Density-matrix conditions for a seven-site cluster with seven bonds in the Hubbard model

The seven sites have one orbital each, and the seven bonds are 1–2–3–4, 6–7, 3–5, 3–6 and 3–7. The Hamiltonian is H = −t Σ hᵢⱼ + U Σ nᵢ↑nᵢ↓, where hᵢⱼ = Σσ (c†ᵢσ cⱼσ + h.c.) hops along a bond. Here t = 1 and U = 6, so energies are in units of t.

We bound E₀, the lowest energy of this finite lattice model with four electrons and any spin, by minimizing ⟨H⟩ under conditions that every two-electron density matrix obeys. The dual solutions are verified in interval arithmetic.

Bounds are rounded outwards (lower ones down, upper ones up). Gaps, gains and their percentages come from the printed numbers, and those marked ≤ are rounded up.

The one-electron levels are −2.545, −1, −0.439, 0, 0.830, 1 and 2.154, so four free electrons close a shell below a gap of 0.561. The best determinant found, which breaks spin symmetry with |n↑ − n↓| up to 0.71, gives E₀ ≤ −4.474 and a Lanczos vector of spin 1 over 441 determinants gives E₀ ≤ −5.068, a correlation energy of 0.594.

Averaged over spin rotations and the four permutations of the sites that preserve H, the one- and two-electron density matrices have 287 distinct entries, which fix ⟨H⟩ and are tied by ⟨Σnᵢ⟩ = 4 and ⟨c†c(Σnᵢ − 4)⟩ = 0. Condition D asks for ⟨A†A⟩ ≥ 0 for every combination A of products cc, which gives blocks of 28 singlet and 21 triplet pairs. Alone, it lets all 6 electron pairs take the ground state of two electrons with the one-body terms divided by 3. That energy is at least −1.3213 for a singlet and −1.1817 for a triplet, so E₀ ≥ 6×(−1.3213) = −7.9278. This puts 3.52 electrons in one orbital.

Q does the same for c†c†, and G for c†c less a constant, with 49 charge and 49 spin operators. T1 and T2 ask for ⟨A†A + AA†⟩ ≥ 0 with A made of ccc or of c†cc, in which three-electron terms cancel; T2 has 343 spin-½ and 147 spin-3/2 operators. Symmetry splits the blocks further.

conditions | largest block | seconds | E₀ ≥ | gap/correlation energy
DQ | 17 | 0.06 | −5.765 | 117%
DG | 27 | 0.1 | −5.264 | 33%
DQG | 27 | 0.2 | −5.242 | 29%
DQG + T1 | 50 | 0.4 | −5.211 | 24%
DQG + T2 terms within a bond | 32 | 0.2 | −5.228 | 27%
DQG + T2 terms on any two sites | 71 | 0.3 | −5.214 | 25%
DQG + T1 + T2 | 155 | 2.4 | −5.120 | 8.8%

The optima found violate the missing conditions by these lowest eigenvalues, for A with a unit vector of coefficients over distinct products of spin orbitals.

optimum | Q (singlet, triplet) | G (charge, spin) | T1 (spin ½, 3/2) | T2 (spin ½, 3/2)
D | −0.87, −0.87 | −0.61, −3.5 | −0.96, −0.96 | −3.5, −3.5
DQ | imposed | −0.079, −0.18 | −0.068, −0.041 | −0.20, −0.24
DG | −0.045, ≥ 0 | imposed | −0.054, ≥ 0 | −0.097, −0.027
DQG | imposed | imposed | −0.026, ≥ 0 | −0.050, −0.027
DQG + T1 | imposed | imposed | imposed | −0.031, −0.024

A most violated T2 operator at the DQG optimum has 1%, 58% and 41% of its weight on one, two and three sites. Of the 0.122 that T1 and T2 gain together, T1 alone brings 25% and T2 within bonds 11%. Taking one block out of DQG lowers its unrounded bound by 2.363 for D's singlets, 0.280 for G's spin block, 0.035 for G's charge block, 0.022 for Q's singlets and 0.013 for D's triplets, and by under 0.001 for Q's triplets. Some of the uncertified optimal moments compare with the symmetry-averaged trial state's as follows.

moment | DQ | DQG | all five | trial state
⟨n₁⟩ | 0.628 | 0.598 | 0.558 | 0.558
⟨n₂⟩ | 0.662 | 0.592 | 0.548 | 0.528
⟨n₃⟩ | 0.709 | 0.687 | 0.688 | 0.688
⟨n₄⟩ | 0.362 | 0.472 | 0.514 | 0.522
⟨n₆⟩ | 0.639 | 0.590 | 0.589 | 0.591
⟨n₁↑n₁↓⟩ | 0.004 | 0.003 | 0.002 | 0.001
⟨n₂↑n₂↓⟩ | 0.006 | 0.008 | 0.008 | 0.008
⟨n₃↑n₃↓⟩ | 0.025 | 0.050 | 0.055 | 0.057
⟨n₄↑n₄↓⟩ | 0.0001 | 0.002 | 0.004 | 0.005
⟨n₆↑n₆↓⟩ | 0.007 | 0.014 | 0.017 | 0.019
⟨h₁₂⟩ | 1.066 | 0.979 | 0.950 | 0.955
⟨h₂₃⟩ | 0.619 | 0.602 | 0.588 | 0.565
⟨h₃₄⟩ | 0.793 | 0.794 | 0.785 | 0.793
⟨h₃₆⟩ | 0.837 | 0.801 | 0.810 | 0.803
⟨h₆₇⟩ | 1.115 | 1.034 | 1.032 | 1.047
⟨S₁·S₂⟩ | −0.229 | −0.076 | −0.041 | −0.024
⟨S₂·S₃⟩ | −0.103 | −0.067 | −0.059 | −0.049
⟨S₃·S₄⟩ | −0.117 | −0.099 | −0.100 | −0.103
⟨S₃·S₆⟩ | −0.179 | −0.120 | −0.114 | −0.107
natural occupation 1 | 1.919 | 1.867 | 1.851 | 1.831
natural occupation 2 | 1.489 | 1.125 | 1.048 | 0.989
natural occupation 3 | 0.312 | 0.711 | 0.780 | 0.944
natural occupation 4 | 0.081 | 0.096 | 0.154 | 0.094

As the electron number N varies, the first three rungs give these lower bounds.

N | best determinant | trial spin | E₀ ≤ | DQ | DG | DQG | last gap/correlation energy
2 | −3.85417 | 0 | −4.29821 | −4.29822 | −4.29822 | −4.29822 | ≤0.01%
3 | −4.542 | 1/2 | −5.064 | −5.326 | −5.100 | −5.091 | 5.2%
4 | −4.474 | 1 | −5.068 | −5.765 | −5.264 | −5.242 | 29%
5 | −4.054 | 1/2 | −4.847 | −5.933 | −5.233 | −5.153 | 39%
6 | −3.442 | 0 | −4.447 | −5.853 | −4.853 | −4.741 | 29%